Ising model on the two-sublattice honeycomb lattice, with J₁, J₂′, J₃, J₄ and h

The infinite two-sublattice honeycomb lattice consists of the integer points (x, y) with x − y ≡ 1 (type A) or 2 (type B) mod 3, with metric R² = x² + xy + y². Each site has a spin σ = ±1, and H = Σ J σᵢσⱼ − Σ h σᵢ, counting each pair once, with couplings labelled by symmetry class.

class | R² | example | pairs per site
1 | 1 | (1,0) to (0,1), A–B | 3/2
2′ | 3 | (2,0) to (0,1), B–B | 3/2
3 | 4 | (1,0) to (−1,0), A–B | 3/2
4 | 7 | (−2,0) to (0,1), A–B | 3

Bound the ground-state energy per site, E₀, for (J₁, J₂′, J₃, J₄, h) = (5, 5, 2, 1, 2), (3, 1, 1, 1, 21) and (8, 3, −7, −3, 7).

With spatial averages M = ⟨σ⟩ and C = ⟨σᵢσⱼ⟩, the energy per site is E = (3/2)J₁C₁ + (3/2)J₂′C₂′ + (3/2)J₃C₃ + 3J₄C₄ − (1/2)hM_A − (1/2)hM_B. An inequality that holds in every state of a small cluster can be averaged over all the cluster's symmetry images. That makes it a linear constraint on these moments in any configuration, periodic or not. Below, a, b, c, … are the values on a cluster's sites, in order, and brackets give the classes of their pairs. Each step adds a constraint that the last optimum violates, and minimizes E again. The steps were picked from a wider search, with the final certificate known.

For (5, 5, 2, 1, 2), E = −M_A − M_B + (15/2)C₁ + (15/2)C₂′ + 3C₃ + 3C₄. Term by term, E ≥ −23 at the moments (M_A, M_B, C₁, C₂′, C₃, C₄) = (1, 1, −1, −1, −1, −1).
On the pair a (−2,0), b (0,1) [types AB; in class 4], L₁ = ⟨(1−a)(1−b)⟩ = 1 − M_A − M_B + C₄ ≥ 0. It was −2 at the last optimum; now linear programming gives E ≥ −21 at (1, −1, −1, −1, −1, −1).
On the triangle a (1,0), b (2,0), c (0,1) [types ABB; ab, ac in class 1; bc in 2′], ⟨(a+b+c)²⟩ = 3 + 4C₁ + 2C₂′ ≥ 1, as the sum is odd, so L₂ = 1 + 2C₁ + C₂′ ≥ 0. It was −2; now E ≥ −27/2 at (1, −1, 0, −1, −1, −1).
On (0,−1), (2,0), (0,1) [types ABB; bc in 2′; ac in 3; ab in 4], (a+b+c)² ≥ 1 gives L₃ = 1 + C₂′ + C₃ + C₄ ≥ 0. It was −2; now E ≥ −19/2 at (1, 1, 0, −1, −1, 1).
On (−1,0), (1,0) [types BA; in class 3], L₄ = ⟨(1−a)(1−b)⟩ = 1 − M_A − M_B + C₃ ≥ 0. It was −2; now E ≥ −17/2 at (1, 0, 0, −1, 0, 0).
On (1,−1), (2,0), (0,1) [types BBB; all pairs in class 2′], (a+b+c)² ≥ 1 gives L₅ = 1 + 3C₂′ ≥ 0. It was −2; now E ≥ −23/3 at (1, −1/3, −1/3, −1/3, −1/3, −1/3).
The certificate is E + 23/3 = (1/2)L₁ + (15/4)L₂ + (5/2)L₃ + (1/2)L₄ + (5/12)L₅, in which no term is negative. From above, a search of periodic cells suggests σ = −1 only at (2,0), (0,1), with periods (3,0), (0,3) (6-site √3×√3 cell). Per cell 6 of 9, 6 of 9, 6 of 9 and 12 of 18 pairs are antiparallel, which matches the optimum, so E₀ = −23/3.
Relative to the ordering energy (a uniformly random configuration’s energy minus this one’s), 23/3, the gap went 200%, 174%, 76%, 24%, 11%, 0, and dropping one constraint reopens it to 8.7% (L₁), 65% (L₂), 43% (L₃), 8.7% (L₄) or 11% (L₅). For general couplings the multipliers are (6J₄ + h − 3J₃)/4 on L₁, 3J₁/4 on L₂, (3J₃ + 6J₄ − h)/4 on L₃, (3J₃ − 6J₄ + h)/4 on L₄, (6J₂′ + h − 3J₁ − 3J₃ − 6J₄)/12 on L₅ and 0 on (1 − M_A). Varying h alone, the proof holds for 0 ≤ h ≤ 12.

For (3, 1, 1, 1, 21), E = −(21/2)M_A − (21/2)M_B + (9/2)C₁ + (3/2)C₂′ + (3/2)C₃ + 3C₄. With L₁ to L₅, E ≥ −39/2 at (1, 1, −1, 1, 1, 1).
On (1,0), (0,1) [types AB; in class 1], L₆ = ⟨(1−a)(1−b)⟩ = 1 − M_A − M_B + C₁ ≥ 0. It was −2; now E ≥ −25/2 at (1, 1, 1, −1/3, 1, 1).
On (2,0), (0,1) [types BB; in class 2′], L₇ = ⟨(1−a)(1−b)⟩ = 1 − 2M_B + C₂′ ≥ 0. It was −4/3; now E ≥ −23/2 at (1, 1/3, 1/3, −1/3, 1/3, 1/3).
The certificate is E + 23/2 = 3L₁ + (3/2)L₄ + (1/4)L₅ + (9/2)L₆ + (3/4)L₇ + (3/2)(1 − M_A). Take σ = −1 only at (0,1), with periods (3,0), (0,3) (6-site √3×√3 cell). Per cell 3 of 9, 6 of 9, 3 of 9 and 6 of 18 pairs are antiparallel, which matches the optimum, so E₀ = −23/2.
Relative to the ordering energy, 23/2, the gap went 70%, 8.7%, 0, and dropping one constraint reopens it to 43% (L₁), 17% (L₄), 4.3% (L₅), 70% (L₆) or 8.7% (L₇). As C₃ = 1/3 + L₄ + (1/6)L₅ − (1/2)L₇ − (1 − M_A), any configuration within ε of E₀ has 1/3 − (2/3)ε ≤ C₃ ≤ 1/3 + (2/3)ε.

For (8, 3, −7, −3, 7), E = −(7/2)M_A − (7/2)M_B + 12C₁ + (9/2)C₂′ − (21/2)C₃ − 9C₄. With L₁ to L₇, E ≥ −82/3 at (1, −1/3, −1/3, −1/3, 1, 1).
On the sites of L₄, L₈ = ⟨(1+a)(1−b)⟩ = 1 − M_A + M_B − C₃ ≥ 0. It was −4/3, but (1/3, 1/3, −1/3, −1/3, 1, 1) still reaches −82/3.
On the sites of L₃, (b+c−a)² ≥ 1 gives L₉ = 1 + C₂′ − C₃ − C₄ ≥ 0. It was −4/3; now E ≥ −27 at (0, 0, −1, 1, 1, 1).
On (−1,0), (1,0), (0,1) [types BAB; bc in 1; ac in 2′; ab in 3], (b+c−a)² ≥ 1 gives L₁₀ = 1 + C₁ − C₂′ − C₃ ≥ 0. It was −2; now E ≥ −94/5 at (3/5, −1/5, −3/5, 1/5, 1/5, 1).
On (2,0), (0,1), (1,3) [types BBA; ab in 2′; ac, bc in 4], (a+b−c)² ≥ 1 gives L₁₁ = 1 + C₂′ − 2C₄ ≥ 0. It was −4/5; now E ≥ −35/2 at (1/2, 0, −1/2, 0, 1/2, 1/2).
On a (−2,0), b (−1,0), c (1,0), d (0,1), e (−3,2), f (0,2) [types ABABAA; ab, cd, df in 1; ae, cf in a further class 2, with R² = 3; bd in 2′; bc, be in 3; ad, bf, de in 4; ac, ef in a further class 5, with R² = 9; af, ce in a further class 6, with R² = 12], ⟨(c+d+e+f−a−b−1)²⟩ = 7 − 4M_A + 6C₁ − 2C₂′ − 4C₃ − 2C₄ ≥ 1, so L₁₂ = 3 − 2M_A + 3C₁ − C₂′ − 2C₃ − C₄ ≥ 0. It was −1, but (0, 1/2, −1/2, 0, 1/2, 1/2) still reaches −35/2.
On the centred triangle a (1,−1), b (1,0), c (2,0), d (0,1) [types BABB; ab, bc, bd in 1; ac, ad, cd in 2′], ⟨(a+b+c+d−1)²⟩ = 5 − 2M_A − 6M_B + 6C₁ + 6C₂′ ≥ 1, so L₁₃ = 2 − M_A − 3M_B + 3C₁ + 3C₂′ ≥ 0. It was −1; now E ≥ −49/3 at (0, 1/6, −1/2, 0, 1/2, 1/2).
On a (1,−1), b (1,0), c (2,0), d (−1,1), e (0,2) [types BABAA], add these lines, whose means follow the arrows:
  2(ab + bc) → 4C₁
  2ac → 2C₂′
  −3(ad + ce) → −6C₃
  −3(ae + cd) → −6C₄
  4de − 2(bd + be) → 0, in class 2
Over 2⁵ states the least sum is −6, so L₁₄ = 3 + 2C₁ + C₂′ − 3C₃ − 3C₄ ≥ 0. It was −1; now E ≥ −14 at (1/2, 1/2, 0, 0, 1, 0).
The certificate is E + 14 = (1/4)L₇ + (1/4)L₉ + (1/4)L₁₀ + (5/4)L₁₂ + L₁₃ + (5/2)L₁₄. Take σ = −1 only at (1,0), (1,2), with periods (2,2), (−2,4) (8-site 2×2 cell). Per cell 6 of 12, 6 of 12, 0 of 12 and 12 of 24 pairs are antiparallel, which matches the optimum, so E₀ = −14.
Relative to the ordering energy, 14, the gap went 95%, 95%, 93%, 34%, 25%, 25%, 17%, 0, and dropping one constraint reopens it to 0.95% (L₁₀), 3.6% (L₁₂), 9.5% (L₁₃) or 17% (L₁₄). Dropping just L₇ or L₉ costs nothing. The simpler choice of σ = −1 only where x + y ≡ 0 mod 2 (4-site cell) has moments (0, 0, −1/3, −1/3, 1, −1/3), so the certificate's nonzero terms are L₇ = 2/3 and L₁₂ = 2/3, and it lies (1/4)·(2/3) + (5/4)·(2/3) = 1 above the lower bound.

The searches whose results were kept took 0.8 s.